Bosons with three-body repulsion on the hexagonal diamond lattice at filling 1

Each site of the infinite hexagonal diamond lattice (puckered honeycomb layers, joined by axial bonds) holds any number of bosons, n = b†b. A site has 3 layer bonds and 1 axial bond.
H = −Σ_layer K_ij − Σ_axial K_ij + Σ u_i, with K_ij = b_i†b_j + h.c. and u = −¾n(n − 1) + (4/3)n(n − 1)(n − 2).
Bound e, the lowest energy per site at mean density ⟨n⟩ = 1.

Bounds and percentage ranges are rounded outwards (lower ends down, upper ends up), and the tail's coefficients down. Gaps and other percentages come from the printed numbers.

Anderson's bound writes H as a sum of overlapping cluster Hamiltonians h, each at least its lowest level. A chemical potential handles the density: replacing u by v = u + 4n shifts e by 4. Each h conserves N = Σ n, so small N can be diagonalized (levels at or near the minimum are rounded down, to certified floors). For the tail of large N, h is bounded by a sum of one-site floors, since ±K_ij ≤ n_i + n_j.
A layer bond has h = −K₁₂ + ¼(v₁ + v₂). On |1, 1⟩, |2, 0⟩ (symmetrized) it is [2, −2; −2, 13/8]. For N = 0…4 the lowest levels are 0, 0, −0.1963, −0.125, 0.334. For whole n the floor is (1/3)n³ − 1.1875n² + (41/48)n ≥ n − 2.375 on each end, so h ≥ N − 4.75, which is at least 0.25 from N = 5 on.
An axial bond has the same h as a layer bond.
So e ≥ −4 + 3/2 × (−0.1963) + 1/2 × (−0.1963) ≥ −4.393.

For the star of bonds around a site, let h be 0.53u + 1.94n at the centre, plus the mean of 0.35u + 1.45n − 1.5K over its 3 layer neighbours, plus 0.12u + 0.48n − 0.5K for its axial neighbour. For N = 0…8 the lowest levels are 0, −0.026, −0.125, −0.216, −0.276, −0.2867, −0.238, −0.117, 0.09, and none is below 0.410 from there to N = 12. For whole n the floor is (53/75)n³ − 2.5175n² + 1.7508n ≥ 0.6n − 2.1151 on the centre, (7/45)n³ − (133/240)n² + (55/144)n ≥ 0.6n − 173/120 on each of 3 tips and 0.16n³ − 0.57n² + 0.39n ≥ 0.6n − 1.44 on one tip, so h ≥ 0.6N − 7.8801, which is at least −0.0801 from N = 13 on. The stars add up to H with u replaced by u + 3.87n, so e ≥ −3.87 − 0.2867 ≥ −4.157.

Trial states bound e from above. The best Gutzwiller product of one-site states that was found has probabilities P(0), P(1), … ≈ 0.323, 0.397, 0.240, 0.039, 0.001, <0.001, … with |⟨b⟩| = 0.98. From its unrounded amplitudes, on-site energy −0.1896 and hopping −3.8205 give e ≤ −4.010. Products of clusters of 2 sites, holding all the axial bonds, give −4.016. Those of 4 sites, holding 1/3 of the layer bonds and 1/2 of the axial bonds, give −4.020.

In the table, a cluster's bonds first have equal weights within a class, each with its share of its ends. Then each u, n and bond gets its own weight. The chemical potential is optimized for every entry. Sectors up to the listed N are certified one by one, on symmetric states, which hold the lowest level by Perron–Frobenius. Gaps from the reweighted bounds to −4.020 are relative to T = 3.82, the size of the hopping energy in the cluster product.
clusters | sites | N ≤ | states in the largest sector | e ≥ (equal) | e ≥ (reweighted) | gap | seconds
bonds | 2, 2 | 24 | 13 | −4.393 | −4.393 | 9.8% | 0.1
stars | 5 | 13 | 564 | −4.157 | −4.157 | 3.6% | 0.4
hexagons | 6, 6 | 15 | 3936 | −4.155 | −4.153 | 3.5% | 1

Once averaged over the lattice's symmetries, a state has the same ⟨n⟩, ⟨u⟩ and ⟨K⟩ throughout each class, and reweighting exploits that. The optimum of the equally weighted hexagons has these uncertified averages:
part | averages | its best share of the class's u or K
α: 4 sites of degree 2 | ⟨n⟩ = 1.01, ⟨u⟩ = −0.263 | 0.50
β: 2 sites of degree 2 | ⟨n⟩ = 0.98, ⟨u⟩ = −0.245 | 0.25
4 layer bonds α–β | ⟨K⟩ = 1.93 | 0.67
2 axial bonds α–α | ⟨K⟩ = 1.98 | 1.00
γ: 6 sites of degree 2 | ⟨n⟩ = 1.00, ⟨u⟩ = −0.255 | 0.25
6 layer bonds γ–γ | ⟨K⟩ = 1.95 | 0.33
After reweighting, ⟨u⟩ = −0.255 on sites, ⟨K⟩ = 1.95 on layer bonds and ⟨K⟩ = 1.95 on axial bonds. Leaving the weights of n, of u or of the bonds unoptimized gives −4.154, −4.154 or −4.154. With all weights free, also making equivalent sites agree on every P(n) up to n = 4 adds nothing visible. Thus −4.153 ≤ e ≤ −4.020, and the Gutzwiller bound is too high by 0.26% to 3.8% of T.

With the hopping scaled by s, using reweighted hexagons:
s | e ≥ | Gutzwiller e ≤ | its largest |⟨b⟩|
1/4 | −1.304 | −1.246 | 0.91
1/2 | −2.226 | −2.131 | 0.96
3/4 | −3.183 | −3.061 | 0.97
5/4 | −5.130 | −4.969 | 0.98
3/2 | −6.112 | −5.936 | 0.98
2 | −8.083 | −7.884 | 0.99
As e is concave in s, the true hopping energy at s = 1 is at least (−8.083 + 4.02)/1 = −4.063 and at most (−4.02 + 1.304)/0.75 < −3.621.